Proving the ground-state spin of a six-site cluster with 10 bonds as a site energy varies

The six sites have one orbital each, and the 10 bonds are 1–2–3–4–5–6, 1–4, 1–5, 2–4, 2–5 and 3–5. The Hamiltonian is H = −t Σ hᵢⱼ + U Σ nᵢ↑nᵢ↓, where hᵢⱼ = Σσ (c†ᵢσ cⱼσ + h.c.) hops along a bond. Here t = −1 and U = 4, so energies are in units of |t|.

Let H(λ) be this Hamiltonian with the energy of sites 1 and 3 lowered by λ. E(S) is the finite model's lowest energy with four electrons and total spin S. Which spin is lowest at each point of 1.5 ≤ λ ≤ 4?

Lower bounds are rounded down, intervals where the spin is proved are rounded inwards, and those that contain a crossing outwards. Percentages come from the printed intervals.

Values on a grid prove nothing in between, but each E is a minimum of functions linear in λ, and so is concave. It therefore lies above the chord through any two lower bounds, between their points, and below the straight line ⟨H(λ)⟩ of any one trial state, whose slope is that state's occupation of the shifted sites, with a minus sign. The lower bounds below come from verified Cholesky factorizations (the numbers of multiplets are 105 for S = 0 and 105 for S = 1; 0.07 s in all), and the lines from the lowest state at each point, rounded upwards.

λ | E(0) ≥ | line above E(0) | E(1) ≥ | line above E(1) | other spins ≥
1.5 | −6.8258 | −4.4773 − 1.5656λ | −7.1106 | −4.6524 − 1.6387λ | −6.7478
2.8 | −9.2442 | −2.5683 − 2.3842λ | −9.3343 | −4.3785 − 1.7699λ | −9.1109
2.947 | −9.5963 | −2.5072 − 2.4055λ | −9.5953 | −4.3474 − 1.7807λ | −9.3829
3 | −9.7240 | −2.4849 − 2.413λ | −9.6940 | −2.5454 − 2.3828λ | −9.4812
4 | −12.2023 | −2.0465 − 2.5389λ | −12.1565 | −2.0231 − 2.5333λ | −11.3524

The lines above E(1) from λ = 1.5 and 2.8 meet at λ ≈ 2.08765, at a height of −8.0734. The nearest rival chord, under E(0), is at −7.9190 there and clears both ends too, so S = 1 on that whole interval. Between λ = 2.8 and 2.947, the chord under E(0) minus the line −4.3785 − 1.7699λ above E(1) goes from 0.09002 to −0.0019047, which gives S = 1 from 2.8 up to 2.943. The points were chosen one at a time, each near the middle of a long stretch that was still open. Using every interval's chords and the lines from its two ends, they decide this much:

point added | proved | share of the range left open
1.5 and 4 | S = 1 on (1.5, 2.05); S = 0 on (3.92, 4) | 75%
3 | S = 1 on (1.5, 2.47); S = 0 on (2.96, 4) | 20%
2.8 | S = 1 on (1.5, 2.943); S = 0 on (2.952, 4) | 0.36%
2.947 | S = 1 on (1.5, 2.94508); S = 0 on (2.94556, 4) | 0.019%

The triplet and the singlet cross somewhere in 2.94508 ≤ λ ≤ 2.94556. At λ = 2.947 their lines' slopes are −1.7807 and −2.4055, so raising λ favours the singlet.